Free energy of the hard-core lattice gas on the cubic lattice with axial second neighbours

The infinite cubic lattice with axial second neighbours has a site at each integer (x,y,z). Bonds join sites that differ by (1,0,0), (0,1,0), (0,0,1) or (2,0,0). Each site holds n = 0 or 1 particles. The Boltzmann weight has a factor (1 − nᵢnⱼ) for each bond and (2/3)^nᵢ for each site. Z sums these weights on a box of N sites with free boundaries. Bound p = lim (ln Z)/N, which is −βf per site.

Bounds are rounded outwards (lower ones down, upper ones up), and the gaps between them come from the printed numbers.

Label sublattices by x + y + z mod 3, and give the states 0, 1 independent probabilities (1, 0) on sublattice 0 and sublattice 1; (3/5, 2/5) on sublattice 2, which breaks no exclusion. By Gibbs–Bogoliubov, p is at least any state's entropy plus its mean log weight, here 0.2243 + (2/15) ln(2/3), so p ≥ 0.1702.

Order the sites by z, then y, then x, and write the weight as a product of one factor W per site, which depends on that site and on a few earlier ones, its shield. Summing over the last site turns its W into a number R(shield), and so on backwards, so each site multiplies Z by between min R and max R. Moving a positive factor from some sites in one W to their translates in another leaves p unchanged, and can make R more even. Site 0 is the origin, and its shield is the first k of 1, 2, … = (−1,0,0), (−2,0,0), (0,−1,0), (0,0,−1), (2,−1,0), (1,−1,0), (2,0,−1), (1,0,−1), (0,1,−1), (1,1,−1), (3,−1,0), (2,1,−1), (3,0,−1), (4,−1,0). States that break an exclusion within the shield cannot occur, and are left out.

With nothing moved, only the sites that interact with site 0 matter.
With the exclusion already obeyed on 1–2, W = (1 − n₀n₁)(1 − n₀n₂)(1 − n₀n₃)(1 − n₀n₄) · (2/3)^n₀, so R(0000) = 1 + 2/3 = 5/3, and otherwise R = 1.
Hence 1 ≤ e^p ≤ 5/3, and 0.000 ≤ p ≤ 0.511.

At k = 4, move factors from 1 to 0; 2 to 0; 3 to 0 and 4 to 0.
With the exclusion already obeyed on 1–2, W = (1 − n₀n₁)(1 − n₀n₂)(1 − n₀n₃)(1 − n₀n₄) · (2/3)^n₀ · (8/9)^(4n₀ − n₁ − n₂ − n₃ − n₄), so R(0000) = 1 + 0.416 = 1.416, R(0001) = R(0010) = R(0100) = R(1000) = 1.125, R(0111) = R(1011) = 1.424, and otherwise R = 1.266.
Hence, rounding outwards, 1.125 ≤ e^p ≤ 1.424, and 0.117 ≤ p ≤ 0.354.

Next, arbitrary moved factors are optimized for each side separately, the lower one by a local search. The upper bound is then the Markov entropy decomposition, which replaces the entropy per site by that of a site given its shield. Gaps are relative to Δ ≈ 0.254, the midpoint of the best bounds.
k | shield states | p ≥ | p ≤ | gap/Δ | time
4 | 12 | 0.233 | 0.308 | 30% | 0.06 s
5 | 18 | 0.233 | 0.308 | 30% | 0.06 s
6 | 24 | 0.233 | 0.283 | 20% | 0.06 s
7 | 36 | 0.233 | 0.283 | 20% | 0.07 s
8 | 48 | 0.233 | 0.283 | 20% | 0.07 s
10 | 120 | 0.233 | 0.266 | 13% | 0.1 s
12 | 234 | 0.233 | 0.266 | 13% | 0.2 s
14 | 540 | 0.243 | 0.265 | 8.7% | 0.4 s

Adding (1,−1,0) at k = 6 divides the gap by 1.5, while adding (2,0,−1) at k = 7 doesn't change it to the digits shown. The Bethe approximation, 0.2566, is not excluded by the bounds. At k = 14, the upper bound is 0.511 with nothing moved, 0.308 with one-site factors, 0.274 with pairs and 0.265 with triples, as with all factors.

The local distribution that attains the k = 14 upper bound has, uncertified, ⟨nᵢ⟩ = 0.152, against 0.133 in the product state. With the weight (2/3)^(nᵢ) changed to w^(nᵢ), the bounds on p are these.
w | product state ≥ | k = 14 ≥ | k = 14 ≤
1/3 | 0.095 | 0.1655 | 0.1736
1/2 | 0.135 | 0.209 | 0.224
3/5 | 0.156 | 0.230 | 0.250
2/3 | 0.170 | 0.243 | 0.265
3/4 | 0.186 | 0.258 | 0.284
4/5 | 0.195 | 0.267 | 0.294
7/8 | 0.209 | 0.279 | 0.309